Two electrons in an oblate quantum dot

Two electrons in a trap with frequencies 1, 1 and 2 have the relative Hamiltonian H = p² + ¼[x² + y² + 4z²] + λ/r on ℝ³, in oscillator units, with λ = 2. E₁ ≤ E₂ ≤ … are its triplet levels that are odd in z, with angular momentum 2 about that axis.

Bounds, including ρ, are rounded outwards (lower ones down, upper ones up). Gaps come from the printed numbers.

At λ = 0, the levels 2(i + ½) + (j + 1), with i odd and j = 2, 4, …, begin with 6 at (1, 2), 8 at (1, 4), 10 at (1, 6), 10 at (3, 2) and 12 at (1, 8). The tangent 2/r ≥ 3/2.85 − r²/2.85³ takes 0.1728 off each squared trap frequency, leaving modes 1.9563 and 0.9095. So E₁ ≥ 6.715 from 1.0526 + 1.5 × 1.9563 + 3 × 0.9095 and E₂ ≥ 8.534 from 1.0526 + 1.5 × 1.9563 + 5 × 0.9095.

Trial functions are rᵏ Y(l, m = 2) exp(−0.35r²), with θ the angle from the z axis and |l| ≤ k ≤ D. H sends rᵏ to [l(l + 1) − k(k + 1)]rᵏ⁻² + λrᵏ⁻¹ + (1.4k + 2.1)rᵏ + (−0.24 + 0.75 cos²θ)rᵏ⁺², and between l = 3, 5 and 7, cos²θ has diagonal 1/3, 17/39, 103/221 and couplings √(4/99) and √(96/1859).

Levels rise with λ, and if Eₙ₊₁ ≥ ρ, a state with mean η < ρ and variance σ² proves Eₙ ≥ η − σ²/(ρ − η). So start from E₅ ≥ 12, and raise λ while the Ritz value of E₄ (D = 28) stays under that.
λ | Ritz values just below η | η − σ²/(ρ − η) | from here on
2 | 6.78, 8.71, 10.65 | 10.7132 − (2.9×10⁻¹⁰)/(12 − 10.7132) | E₄ ≥ 10.713
2 | 6.78, 8.71 | 10.6464 − (7.5×10⁻¹⁰)/(10.713 − 10.6464) | E₃ ≥ 10.646

At λ = 2, take ρ = 10.646. On the lowest two Ritz vectors, each negative eigenvalue μ of H − ρ against (H − ρ)² gives one of Lehmann's lower bounds ρ + 1/μ, from E₂ down. E₁'s gap is relative to its Coulomb shift 0.785.
D | functions | E₂ | E₁ | σ² for E₁ | gap | time
4 | 2 | [7.07, 10.19] | [3.93, 7.22] | 1.3 | 419% | 8 ms
6 | 6 | [8.24, 9.14] | [6.72, 6.85] | 0.32 | 17% | 7 ms
8 | 12 | [8.52, 8.81] | [6.775, 6.791] | 0.051 | 2.0% | 9 ms
12 | 30 | [8.7034, 8.7124] | [6.78462, 6.78475] | 0.00046 | 0.017% | 20 ms
16 | 56 | [8.710855, 8.710942] | [6.78470936, 6.78470989] | 2.0×10⁻⁶ | 6.8×10⁻⁵% | 30 ms
24 | 132 | [8.710932755, 8.710932757] | [6.784709788, 6.784709789] | 1.5×10⁻¹¹ | 1.3×10⁻⁷% | 90 ms
For E₁ alone, ρ = 8.534 would have served too. E₁'s trial state has weights 0.8636, 0.1249, 0.0108, 0.0007 in l = 3, 5, 7, 9, and under 0.0001 in each other l.